The mixture A₅B₂C₂ in a three-dimensional trap, with Coulomb forces

Five bosons A of mass 1, two bosons B of mass 2 and two bosons C of mass 3 move in ℝ³, each with p²/2m + ½mx² (ħ = ω = 1). A pair at distance r has V = 0.4/r for AA, V = 0.2/r for AB, V = 0.2/r for AC, V = 0.1/r for BB, V = 0.1/r for BC and V = 0.1/r for CC. E is the ground-state energy.

Bounds, including those on the pairs' levels, are rounded outwards (lower ones down, upper ones up). The gap and percentages come from the printed numbers.

The total mass is 5 + 4 + 6 = 15. Post's identity makes H − 3/2 a sum of pair terms ½wp² + ½kr² + V, with k = mm′/15 and w = (m + m′)²/(15mm′). Bazley's projection certifies their levels.
pair | number | k | w | √(wk) | first order | level ≥
AA | 10 | 1/15 | 4/15 | 0.1333 | 0.2000 + 0.3192 | 0.4552
AB | 10 | 2/15 | 3/10 | 0.2000 | 0.3000 + 0.1843 | 0.4665
AC | 10 | 1/5 | 16/45 | 0.26667 | 0.4000 + 0.1954 | 0.5800
BB | 1 | 4/15 | 4/15 | 0.26667 | 0.4000 + 0.1128 | 0.5074
BC | 4 | 2/5 | 5/18 | 0.3333 | 0.5000 + 0.1236 | 0.6183
CC | 1 | 3/5 | 4/15 | 0.4000 | 0.6000 + 0.1382 | 0.7326
So E ≥ 1.5 + 10 × 0.4552 + 10 × 0.4665 + 10 × 0.5800 + 0.5074 + 4 × 0.6183 + 0.7326 = 20.2302.

The internal kinetic energy of A₅, B₂ and C₂ can be reshared, since any normalized mix of pᵢ − P/N, pⱼ − P′/N′ and two species' relative momentum is conjugate to r, with P and P′ their total momenta. A share s from N bosons of total mass M gives like pairs w = 4s/M, and n unlike pairs √w = Σ√(s(N − 1)²/Mn) + √((M + M′)²/15MM′n). A gives 0.25 (was 1/3) to AA, 0.29 (was 4/15) to AB and 0.46 (was 2/5) to AC; B gives 0.28 (was 1/3) to AB, 0.28 (was 4/15) to BB and 0.44 (was 2/5) to BC; C gives 0.3 (was 1/3) to AC, 0.28 (was 4/15) to BC and 0.42 (was 2/5) to CC (1.4 s to optimize).
pair | w, rounded down | √(wk) | first order | level ≥
AA | 0.25 × 4/5 ≥ 0.20000 | 0.11547 | 0.1732 + 0.3430 | 0.4371
AB | [√(0.29 × 8/25) + √(0.28 × 1/40) + √(27/1000)]² ≥ 0.30538 | 0.2018 | 0.3027 + 0.1834 | 0.4686
AC | [√(0.46 × 8/25) + √(0.3 × 1/60) + √(121/4500)]² ≥ 0.38236 | 0.2765 | 0.4148 + 0.1919 | 0.5922
BB | 0.28 × 1 ≥ 0.28000 | 0.27325 | 0.4099 + 0.1115 | 0.5161
BC | [√(0.44 × 1/16) + √(0.28 × 1/24) + √(5/72)]² ≥ 0.28876 | 0.33986 | 0.5098 + 0.1224 | 0.6271
CC | 0.42 × 2/3 ≥ 0.28000 | 0.40988 | 0.6148 + 0.1365 | 0.7460
Now E ≥ 1.5 + 10 × 0.4371 + 10 × 0.4686 + 10 × 0.5922 + 0.5161 + 4 × 0.6271 + 0.7460 = 20.2495.

From above take exp(−½Σar²), with a = 0.029 for AA, 0.1 for AB, 0.17 for AC, 0.24 for BB, 0.36 for BC and 0.54 for CC. A pair has ⟨r²⟩ = (3/2)R and ⟨1/r⟩ = 2/√(πR), where R is its resistance in a network of conductances a. Modes within A have stiffness 5 × 0.029 + 2 × 0.1 + 2 × 0.17 = 0.685, within B have stiffness 5 × 0.1 + 2 × 0.24 + 2 × 0.36 = 1.7 and within C have stiffness 5 × 0.17 + 2 × 0.36 + 2 × 0.54 = 2.65. Energies are rounded up.
pair | R | (3/4)a(1/m + 1/m′) | (3/4)kR | ⟨V⟩ | all such pairs
AA | 2/0.685 ≈ 2.920 | 0.0435 | 0.1460 | 0.2642 | 4.5370
AB | (4/5)/0.685 + (1/2)/1.7 + 1/1.780 ≈ 2.024 | 0.1125 | 0.2024 | 0.1587 | 4.7360
AC | (4/5)/0.685 + (1/2)/2.65 + 1/2.290 ≈ 1.793 | 0.1700 | 0.2690 | 0.1686 | 6.0760
BB | 2/1.7 ≈ 1.1765 | 0.1800 | 0.2353 | 0.1041 | 0.5194
BC | (1/2)/1.7 + (1/2)/2.65 + 1/2.0696 ≈ 0.9660 | 0.2250 | 0.2898 | 0.1149 | 2.5188
CC | 2/2.65 ≈ 0.7547 | 0.2700 | 0.3397 | 0.1299 | 0.7396
With the centre of mass, E ≤ 20.6268.

So 20.2495 ≤ E ≤ 20.6268. The gap 0.3773 is 5.7% of the trial state's Σ|⟨V⟩| = 6.61, and resharing closed 5% of Post's. Gaussians of the unrounded widths overshoot the reshared levels by totals of 0.2447 for AA, 0.0566 for AB, 0.0532 for AC, 0.0018 for BB, 0.0072 for BC and 0.0019 for CC, leaving 0.0119 for the trial state's extra kinetic energy and rounding.

Scaling every V gives:
V for AB | A's share to AB | Post | reshared | upper
0.04/r | 0.28 | 14.994 | 14.999 | 15.020
0.8/r | 0.27 | 35.033 | 35.039 | 37.680